Ranking nine arrangements of LiHeH₂⁵⁺ at R = 1.25 bohr

Two electrons (three for doublets and quartets) move in the continuum around fixed charges Z = 3, 2, 1 and 1. In atomic units Ĥ is the sum of h = −∇²/2 − ΣZ/r for each electron and the Coulomb energies among the electrons and among the centres. With R = 1.25, the shapes are:
(a) Li, H(1), He and H(2) lie on a line in that order, with spacings R, 3R/2 and R (C∞v)
(b) Li, He, H(1) and H(2) lie on a line in that order, with spacings R, 3R/2 and R (C∞v)
(c) H(1), Li, He and H(2) lie on a line in that order, with spacings R, 2R and R (C∞v)
(d) He, H(1), Li and H(2) lie on a line in that order, with spacings R, 2R and R (C∞v)
(e) He, Li, H(1) and H(2) lie on a line in that order, with spacings R, 2R and R (C∞v)
(f) Li, H(1), H(2) and He lie on a line in that order, with spacings R, 2R and R (C∞v)
(g) Li, H(1), He and H(2) lie on a line in that order, with spacings R, 2R and R (C∞v)
(h) Li, He, H(1) and H(2) lie on a line in that order, with spacings R, 2R and R (C∞v)
(i) Li, He and H(2) form an equilateral triangle, at a distance R from H(1) at its centre (Cs)
How are their lowest singlets, triplets, doublets and quartets ordered?

Bounds are rounded outwards (lower ones down, upper ones up). Widths come from the printed bounds.

Each shape's own Coulomb energy, and certified bounds on its lowest one-electron levels, are:

shape | centres' energy | lower bounds on the levels of h
(a) | 2/1.25 + 3/1.25 + 2/1.875 + 1/3.125 + 6/3.125 + 3/4.375 ≈ 7.992 | 1σ −6.201, 2σ −4.317, 3σ −3.492
(b) | 1/1.25 + 6/1.25 + 2/1.875 + 2/3.125 + 3/3.125 + 3/4.375 ≈ 8.952 | 1σ −6.754, 2σ −4.845, 3σ −3.125
(c) | 2/1.25 + 3/1.25 + 6/2.5 + 2/3.75 + 3/3.75 + 1/5 ≈ 7.933 | 1σ −6.375, 2σ −4.271, 3σ −3.126
(d) | 2/1.25 + 3/1.25 + 3/2.5 + 1/3.75 + 6/3.75 + 2/5 ≈ 7.467 | 1σ −6.251, 2σ −3.916, 3σ −3.077
(e) | 1/1.25 + 6/1.25 + 3/2.5 + 2/3.75 + 3/3.75 + 2/5 ≈ 8.533 | 1σ −6.826, 2σ −4.531, 3σ −3.034
(f) | 2/1.25 + 3/1.25 + 1/2.5 + 2/3.75 + 3/3.75 + 6/5 ≈ 6.933 | 1σ −5.990, 2σ −3.754, 3σ −3.176
(g) | 2/1.25 + 3/1.25 + 2/2.5 + 1/3.75 + 6/3.75 + 3/5 ≈ 7.267 | 1σ −6.065, 2σ −4.022, 3σ −3.281
(h) | 1/1.25 + 6/1.25 + 2/2.5 + 2/3.75 + 3/3.75 + 3/5 ≈ 8.333 | 1σ −6.668, 2σ −4.672, 1π −2.934
(i) | 1/1.25 + 2/1.25 + 3/1.25 + 2/2.165 + 3/2.165 + 6/2.165 ≈ 9.881 | 1a′ −6.749, 2a′ −4.913, 3a′ −3.882

The electrons' repulsion is positive, so filling those levels gives a lower bound, called bare. Bazley's bound restores part of the repulsion, by the Cauchy–Schwarz inequality 1/r₁₂ ≥ (Q r₁₂ Q)⁻¹ on a set Q of orbital pairs. Correlated Gaussians give the upper bound. If that lies below Bazley's bound ρ on the next level of the same symmetry (or a later one, if several are treated together), their residual, weighted by the inverse kinetic energy, gives a third lower bound (Temple and Lehmann). The lowest singlet has no node and so is totally symmetric, while for other spins the lower bounds are taken over every symmetry and Gaussians are tried in the likeliest. The leading configurations' weights are uncertified. Energies below include the centres' own, unrounded. Each enclosure's width is divided by the difference between the table's highest and lowest upper bounds, and braces group overlapping enclosures.

singlet | lowest found | bare | Bazley | best enclosure | width
(a) | ¹Σ⁺ (1σ)² 95% | −4.410 | −2.867 | [−2.7128706, −2.7128107] | 0.0040%
(b) | ¹Σ⁺ (1σ)² 92% | −4.556 | −3.106 | [−2.9917629, −2.9917316] | 0.0021%
(c) | ¹Σ⁺ (1σ)² 96% | −4.817 | −3.241 | [−3.0911439, −3.0911084] | 0.0024%
(d) | ¹Σ⁺ (1σ)² 96% | −5.036 | −3.466 | [−3.2919204, −3.2918987] | 0.0014%
(e) | ¹Σ⁺ (1σ)² 95% | −5.119 | −3.602 | [−3.4789165, −3.4788968] | 0.0013%
(f) | ¹Σ⁺ (1σ)² 96% | −5.047 | −3.494 | [−3.3404905, −3.3404723] | 0.0012%
(g) | ¹Σ⁺ (1σ)² 96% | −4.864 | −3.306 | [−3.1472600, −3.1472338] | 0.0017%
(h) | ¹Σ⁺ (1σ)² 93% | −5.003 | −3.530 | [−3.4124299, −3.4124089] | 0.0014%
(i) | ¹A′ (1a′)² 91% | −3.618 | −2.109 | [−1.979597, −1.979382] | 0.014%

So (e) < (h) < (f) < (d) < (g) < (c) < (b) < (a) < (i), with (e) the lowest of these by at least 0.0664669. Of 36 comparisons with the upper bounds, the bare bounds settle 0, Bazley's 28 and the best 36. Without the centres' energy the order is (e) < (b) < (i) < (h) < (c) < (d) < (a) < (g) < (f).

triplet | lowest found | bare | Bazley | best enclosure | width
(a) | ³Σ⁺ 1σ 2σ 99% | −2.526 | −2.190 | [−2.1794684, −2.1793924] | 0.0055%
(b) | ³Σ⁺ 1σ 2σ 99% | −2.647 | −1.901 | [−1.8827025, −1.8826403] | 0.0045%
(c) | ³Σ⁺ 1σ 2σ over 99% | −2.713 | −2.317 | [−2.3088973, −2.3088443] | 0.0038%
(d) | ³Σ⁺ 1σ 2σ over 99% | −2.701 | −2.410 | [−2.3911784, −2.3911215] | 0.0041%
(e) | ³Σ⁺ 1σ 2σ over 99% | −2.824 | −2.054 | [−2.0398221, −2.0397763] | 0.0033%
(f) | ³Σ⁺ 1σ 2σ over 99% | −2.811 | −2.597 | [−2.5918570, −2.5918088] | 0.0035%
(g) | ³Σ⁺ 1σ 2σ over 99% | −2.821 | −2.553 | [−2.5270811, −2.5270305] | 0.0036%
(h) | ³Σ⁺ 1σ 2σ 99% | −3.007 | −2.250 | [−2.2260130, −2.2259678] | 0.0032%
(i) | ³A′ 1a′ 2a′ 98% | −1.782 | −1.215 | [−1.197655, −1.197362] | 0.021%

So (f) < (g) < (d) < (c) < (h) < (a) < (e) < (b) < (i), with (f) the lowest of these by at least 0.0647277. Of 36 comparisons with the upper bounds, the bare bounds settle 10, Bazley's 36 and the best 36. Without the centres' energy the order is (i) < (b) < (e) < (h) < (c) < (a) < (d) < (g) < (f).

doublet | lowest found | bare | Bazley | best enclosure | width
(b) | ²Σ⁺ | −9.401 | −6.332 | [−6.1729, −6.1492] | 5.1%
(c) | ²Σ⁺ | −9.088 | −6.728 | [−6.57633, −6.57260] | 0.80%
(g) | ²Σ⁺ | −8.886 | −6.790 | [−6.61651, −6.61370] | 0.60%

No doublet was sought for (a), (d), (e), (f), (h) or (i). For the others (g) < (c) < (b), with (g) the lowest of these by at least 0.03737. Of 3 comparisons with the upper bounds, the bare bounds settle 0, Bazley's 2 and the best 3. Without the centres' energy the order is (b) < (c) < (g).

quartet | lowest found | bare | Bazley | best enclosure | width
(b) | ⁴Σ⁺ | −5.772 | −4.207 | [−4.1969, −4.1783] | 3.3%
(c) | ⁴Σ⁺ | −5.839 | −4.397 | [−4.397, −4.3642] | 5.8%
(g) | ⁴Σ⁺ | −6.102 | −4.790 | [−4.7649, −4.7442] | 3.7%

No quartet was sought for (a), (d), (e), (f), (h) or (i). For the others (g) < (c) < (b), with (g) the lowest of these by at least 0.3472. Of 3 comparisons with the upper bounds, the bare bounds settle 0, Bazley's 3 and the best 3. Without the centres' energy the order is (b) < (c) < (g).